Euler–Rayleigh sums for a finite-range well on the half-line

(a) A particle on the half-line x > 0, with ψ(0) = 0, has H = p² − λv, with ħ = 1, v = 1 − x for 0 < x < 1 and v = 0 beyond. Enclose the coupling λ₁ above which it has a negative level. Also bound the next such coupling λ₂ with the same symmetry.
(b) As in (a), with v = 1 − x² in place of 1 − x.
(c) As in (a), with v = 1 − x⁴ in place of 1 − x.

Bounds are rounded outwards (lower ones down, upper ones up). Gaps and percentages come from the rounded numbers as printed.

(a) Writing ψ = xf(x) makes f a radial function in 3 dimensions, with ∇²f = f″ + 2f′/x and weight x². At zero energy f ∝ 1/x outside, so f′(1) = −f(1). The regular solution of −∇²f = λvf is Σ(−λ)ᵏfₖ, with f₀ = 1, and each xⁿ in vfₖ puts xⁿ⁺²/((n + 2)(n + 3)) into fₖ₊₁. With cₖ = fₖ(1) + fₖ′(1), Σ(−λ)ᵏcₖ is entire of order ½ and equals Π(1 − λ/λⱼ). Newton's identities give sₖ = Σλⱼ⁻ᵏ, and sₖ^(−1/k) < λ₁ < sₖ₋₁/sₖ.

Order 1:
  f₁ = x²/6 − x³/12
  c₁ = 1/2 − 1/3 = 1/6
  s₁ = c₁ = 1/6
so λ₁ ≥ 6.

Order 2:
  f₂ = x⁴/120 − x⁵/120 + x⁶/504
  c₂ = 1/24 − 1/20 + 1/72 = 1/180
  s₂ = c₁s₁ − 2c₂ = 1/36 − 1/90 = 1/60
so λ₁ ≥ 7.745 and λ₁ ≤ 10.

Order 3:
  f₃ = x⁶/5040 − x⁷/3360 + 13x⁸/90720 − x⁹/45360
  c₃ = 1/720 − 1/420 + 13/10080 − 1/4536 = 1/12960
  s₃ = c₁s₂ − c₂s₁ + 3c₃ = 1/360 − 1/1080 + 1/4320 = 1/480
so λ₁ ≥ 7.8297 and λ₁ ≤ 8.

Order 4:
  f₄ = x⁸/362880 − x⁹/181440 + x¹⁰/249480 − x¹¹/798336 + x¹²/7076160
  c₄ = 1/40320 − 1/18144 + 1/22680 − 1/66528 + 1/544320 = 1/1710720
  s₄ = c₁s₃ − c₂s₂ + c₃s₁ − 4c₄ = 1/2880 − 1/10800 + 1/77760 − 1/427680 = 7/26400
so λ₁ ≥ 7.83657 and λ₁ ≤ 7.85715.

So 7.83657 ≤ λ₁ ≤ 7.85715, a gap of 0.26% of λ₁ itself. Numerically (uncertified) λ₁ ≈ 7.837347. On the same scale the lower bounds 6.00000, 7.74500, 7.82970 and 7.83657 miss it by 23%, 1.2%, 0.098% and 0.0099%, and the upper bounds 10.00000, 8.00000 and 7.85715 by 28%, 2.1% and 0.25%.

Removing the first term from s₂, which works best, gives λ₂ ≥ (1/60 − 1/7.85715²)^(−1/2) ≥ 46.2, against about 56.0 (uncertified).

(b) Order 1:
  f₁ = x²/6 − x⁴/20
  c₁ = 1/2 − 1/4 = 1/4
  s₁ = c₁ = 1/4
so λ₁ ≥ 4.

Order 2:
  f₂ = x⁴/120 − 13x⁶/2520 + x⁸/1440
  c₂ = 1/24 − 13/360 + 1/160 = 17/1440
  s₂ = c₁s₁ − 2c₂ = 1/16 − 17/720 = 7/180
so λ₁ ≥ 5.07 and λ₁ ≤ 6.429.

Order 3:
  f₃ = x⁶/5040 − 17x⁸/90720 + 59x¹⁰/1108800 − x¹²/224640
  c₃ = 1/720 − 17/10080 + 59/100800 − 1/17280 = 139/604800
  s₃ = c₁s₂ − c₂s₁ + 3c₃ = 7/720 − 17/5760 + 139/201600 = 47/6300
so λ₁ ≥ 5.1177 and λ₁ ≤ 5.2128.

So 5.1177 ≤ λ₁ ≤ 5.2128, a gap of 1.9% of λ₁ itself. Numerically (uncertified) λ₁ ≈ 5.12167. On the same scale the lower bounds 4.0000, 5.0700 and 5.1177 miss it by 22%, 1.0% and 0.078%, and the upper bounds 6.4290 and 5.2128 by 26% and 1.8%.

Removing the first term from s₂, which works best, gives λ₂ ≥ (7/180 − 1/5.2128²)^(−1/2) ≥ 21.8, against about 39.7 (uncertified).

(c) Order 1:
  f₁ = x²/6 − x⁶/42
  c₁ = 1/2 − 1/6 = 1/3
  s₁ = c₁ = 1/3
so λ₁ ≥ 3.

Order 2:
  f₂ = x⁴/120 − x⁸/378 + x¹²/6552
  c₂ = 1/24 − 1/42 + 1/504 = 5/252
  s₂ = c₁s₁ − 2c₂ = 1/9 − 5/126 = 1/14
so λ₁ ≥ 3.741 and λ₁ ≤ 4.667.

Order 3:
  f₃ = x⁶/5040 − 83x¹⁰/831600 + 11x¹⁴/825552 − x¹⁸/2240784
  c₃ = 1/720 − 83/75600 + 55/275184 − 1/117936 = 2489/5159700
  s₃ = c₁s₂ − c₂s₁ + 3c₃ = 1/42 − 5/756 + 2489/1719900 = 2672/143325
so λ₁ ≥ 3.7713 and λ₁ ≤ 3.8314.

So 3.7713 ≤ λ₁ ≤ 3.8314, a gap of 1.6% of λ₁ itself. Numerically (uncertified) λ₁ ≈ 3.77360. On the same scale the lower bounds 3.0000, 3.7410 and 3.7713 miss it by 21%, 0.86% and 0.061%, and the upper bounds 4.6670 and 3.8314 by 24% and 1.5%.

Removing the first term from s₂, which works best, gives λ₂ ≥ (1/14 − 1/3.8314²)^(−1/2) ≥ 17.3, against about 31.6 (uncertified).